Two bosons and an impurity in a one-dimensional trap

Two identical bosons A of mass 1 and an atom B of mass 4 move on a continuous line, each in a harmonic trap with ħ = ω = 1. Pairs repel by gδ(x − x′), with g(AA) = 5 and g(AB) = 1. E is the lowest level of even parity of the internal motion, without the centre of mass's ½.

Bounds are rounded outwards (lower ones down, upper ones up). Gaps come from the printed numbers.

In mass-scaled coordinates this is a plane oscillator, where a pair of reduced mass μ makes a δ line of strength γ = g√μ: 5√(1/2) = 3.5355 for AA and 1√(4/5) = 0.89443 for AB. Each ordering fills a wedge of angle φ, with cos²φ = (1/2) × (4/5)/1² = 2/5 (50.768°) for AAB and cos²φ = (4/5) × (4/5)/4² = 1/25 (78.463°) for ABA. Free levels are 1, 3, 3, 5, 5, 5, 7, 7, …, and hard cores on all three pairs give 1 + 180°/78.463° in ABA, so 1 ≤ E ≤ 3.295.

In the free state with (0, 0) quanta along and across AA, √π V = 3.5355 + 2 × 0.89443 ≈ 5.324, so first order estimates 1 + 5.324/√π = 4.004, beyond even the hard-core value.

Weinstein weakens each line by letting it act on only n Hermite modes. With G their free resolvent, each negative eigenvalue of 1/γ + G(ε) is a level lifted above ε. Take ε = 2.1 and the mode exp(−x²/2), which leaves 1.6 for the motion across. On one line G = Γ(−0.55)/2Γ(−0.05) = 0.0867. Between lines √π G = Σⱼ C(2j, j) 4⁻ʲ cos²ʲφ/(2j + 1 − ε):
AA and AB: −1/1.1 + (1/5)/0.9 + (3/50)/2.9 + (1/50)/4.9 + (7/1000)/6.9 + …, so the whole series gives G = −0.3727
AB and the other AB: −1/1.1 + (1/50)/0.9 + (3/5000)/2.9 + 2.00×10⁻⁵/4.9 + 7.00×10⁻⁷/6.9 + …, so G = −0.5002.
On AA and the normalized sum of the AB modes (whose coupling to AA gains √2), 1/γ + G = [[0.2828 + 0.0867, −0.5271], [−0.5271, 1.1180 + 0.0867 − 0.5002]], with eigenvalues −0.016 and 1.09. Of one free level under 2.1, none can stay, so E ≥ 2.1. At 2.15, [[0.412, −0.485], [−0.485, 0.770]] lifts zero of one, too few.

Rayleigh–Ritz with polynomials in each wedge's polar coordinates gives upper bounds. Gaps are relative to the shift from 1, about 1.29.
n | trial functions | lower | upper | gap | time
1 | 6 | 2.10 | 2.31 | 16% | 60 ms
2 | 15 | 2.266 | 2.287 | 1.6% | 70 ms
4 | 45 | 2.2821 | 2.2861 | 0.31% | 80 ms
8 | 91 | 2.2850 | 2.2861 | 0.085% | 0.12 s
16 | 191 | 2.28573 | 2.28605 | 0.025% | 0.23 s
32 | 305 | 2.28594 | 2.28605 | 0.0085% | 0.53 s
So 2.28594 ≤ E ≤ 2.28605. Eight modes give 1.722 without AA (whose trial ⟨V⟩ is 0.142) and 1.726 without AB (whose trial ⟨V⟩ is 0.409).

The same methods enclose the other low levels of this symmetry.
level | free | bounds (lower at n = 8) | all cores hard
second | 3 | [3.71340, 3.71354] | 1 + 180°/50.768° ≈ 4.546 in AAB
third | 3 | [4.1736, 4.1764] | 3 + 180°/78.463° ≈ 5.294 in ABA
fourth | 5 | [5.64753, 5.64790] | 3 + 180°/50.768° ≈ 6.546 in AAB
fifth | 5 | [6.0715, 6.0728] | 5 + 180°/78.463° ≈ 7.294 in ABA
sixth | 5 | [6.1008, 6.1043] | 1 + 540°/78.463° ≈ 7.882 in ABA

Scaling all couplings:
g(AA), g(AB) | lower at n = 16 | upper
0.5, 0.1 | 1.2673230 | 1.2673287
2.5, 0.5 | 1.90499 | 1.90516
10, 2 | 2.64821 | 2.64856
50, 10 | 3.14341 | 3.14355